How much charge puts PH¹⁵⁺'s 5gγ level at −4.5?

An electron in ℝ³ has H = −½Δ − λ(15/r_A + 1/r_B) in atomic units, with A and B fixed 1 apart. 5gγ is the lowest level with axial angular momentum 4. We enclose the coupling λ at which its energy is −4.5.

Bounds are rounded outwards (lower ones down, upper ones up), and the denominator ⟨P·WP⟩ is rounded down. Gaps come from the printed bounds.

Put ξ = r_A+r_B, η = r_B−r_A and ψ = (x+iy)⁴e^(−1.5ξ)P(ξ,η), with AB along z. Times 2r_Ar_B, the equation becomes LP = λWP, with W = 16ξ + 14η ≥ 2 and
LP = −(ξ²−1)(P_ξξ − 3P_ξ) − 10ξ(P_ξ − 1.5P) − (1−η²)(P_ηη − 2.25P) + 10ηP_η.
L is symmetric for the weight [(ξ²−1)(1−η²)]⁴e^(−3ξ), under which ξ and η are independent, with ⟨ξ⟩ = 1317/392, ⟨ξ²⟩ = 2391/196, ⟨η²⟩ = 1/11, ⟨η⁴⟩ = 3/143, ⟨η⁶⟩ = 1/143, ⟨η⁸⟩ = 7/2431 and ⟨η¹⁰⟩ = 63/46189.

λ is the lowest eigenvalue of this problem, and Temple's bound needs a floor ρ under the second. The values of 1/λ are the eigenvalues of the attraction relative to −½Δ + 4.5. For one charge Z they are (1/3)Z times 1/5 (once), 1/6, 1/7, …, from hydrogen's levels at m = 4. By Weyl's inequality, the sum's second is at most A's second plus B's first. So 1/λ₂ ≤ (5)(1/6) + (1/3)(1/5), and ρ = 10/9 will do. Adding the two top ones already gives λ ≥ 15/16.

L acts as
L(1) = 2.25 + 15ξ − 2.25η²,
L(η) = 12.25η + 15ξη − 2.25η³,
L(η²) = −2 + 24.25η² + 15ξη² − 2.25η⁴,
L(η³) = −6η + 38.25η³ + 15ξη³ − 2.25η⁵,
so P = 3 + 4η + 3η² + η³ has LP = 0.75 + 45ξ + 43η + 60ξη + 66η² + 45ξη² + 29.25η³ + 15ξη³ − 6.75η⁴ − 2.25η⁵ and WP = 48ξ + 42η + 64ξη + 56η² + 48ξη² + 42η³ + 16ξη³ + 14η⁴.
Then ⟨P·LP⟩/⟨P·WP⟩ ≈ 670.8220/709.4394, the mean, is between 0.94556 and 0.94557, so λ ≤ 0.94557. The residual f = LP − 0.95WP is
0.75 − 0.6ξ + 3.1η − 0.8ξη + 12.8η² − 0.6ξη² − 10.65η³ − 0.2ξη³ − 20.05η⁴ − 2.25η⁵.
Averaged over η, f² is about 3.011 − 2.089ξ + 0.4982ξ², and its exact coefficients give ⟨f²⟩ ≤ 2.07. The variance is at most ⟨f²/W⟩/⟨P·WP⟩, and W ≥ 2 puts that under 2.07/(2×709.4394) ≤ 0.00146. Temple's bound, mean − variance/(ρ − mean), is λ ≥ 0.94556 − 0.00146/(10/9 − 0.94557) ≥ 0.9367, still short of 15/16.

Goerisch's device recovers what W ≥ 2 wastes: for any polynomial w, ⟨f²/W⟩ ≤ 2⟨fw⟩ − ⟨Ww²⟩ + ⟨(f−Ww)²⟩/2. From 1.04 at w = 0, the best w of degrees (0,1) in ξ and η gives 0.434 (λ ≥ 0.94186), (1,2) gives 0.315 (λ ≥ 0.94287), (1,4) gives 0.0509 (λ ≥ 0.94512), (2,6) gives 0.0379 (λ ≥ 0.94523) and (4,8) gives 0.0350 (λ ≥ 0.94526).

At w = 0, dropping any term but the 3 from 3 + 4η + 3η² + η³ leaves only λ ≤ 0.976 without 4η, [0.634, 0.950] without 3η² and [0.907, 0.946] without η³.

Lehmann's method maximizes Temple's bound over all P of given degrees in ξ and η, still with ρ = 10/9. The small w has the same degrees as P, and the large w, which the gap refers to, one more in ξ and two more in η. Each row raises whichever degree turns out to help more.
degrees | λ ≥ (small w) | λ ≥ (large w) | λ ≤ | gap/λ | time
(0,0) | none | 0.909 | 0.976 | 7.1% | 1 ms
(0,1) | 0.8753 | 0.9411 | 0.9488 | 0.81% | 2 ms
(0,2) | 0.93698 | 0.94482 | 0.94572 | 0.095% | 3 ms
(0,3) | 0.94424 | 0.94537 | 0.94554 | 0.018% | 4 ms
(1,3) | 0.945269 | 0.945465 | 0.945516 | 0.0054% | 10 ms
(1,4) | 0.945427 | 0.945492 | 0.945509 | 0.0018% | 20 ms
(2,4) | 0.9454873 | 0.9455041 | 0.9455079 | 0.00040% | 40 ms
(3,4) | 0.9454963 | 0.9455061 | 0.9455078 | 0.00018% | 80 ms
(3,5) | 0.94550535 | 0.94550708 | 0.94550766 | 6.1×10⁻⁵% | 0.1 s

By scaling, charges 15 and 1 at the distance λ have the energy (−4.5)/λ². By the virial theorem, distance times energy falls as they part, so PH¹⁵⁺ at 1 has 5gγ below (−4.5)/0.945508 ≤ −4.759.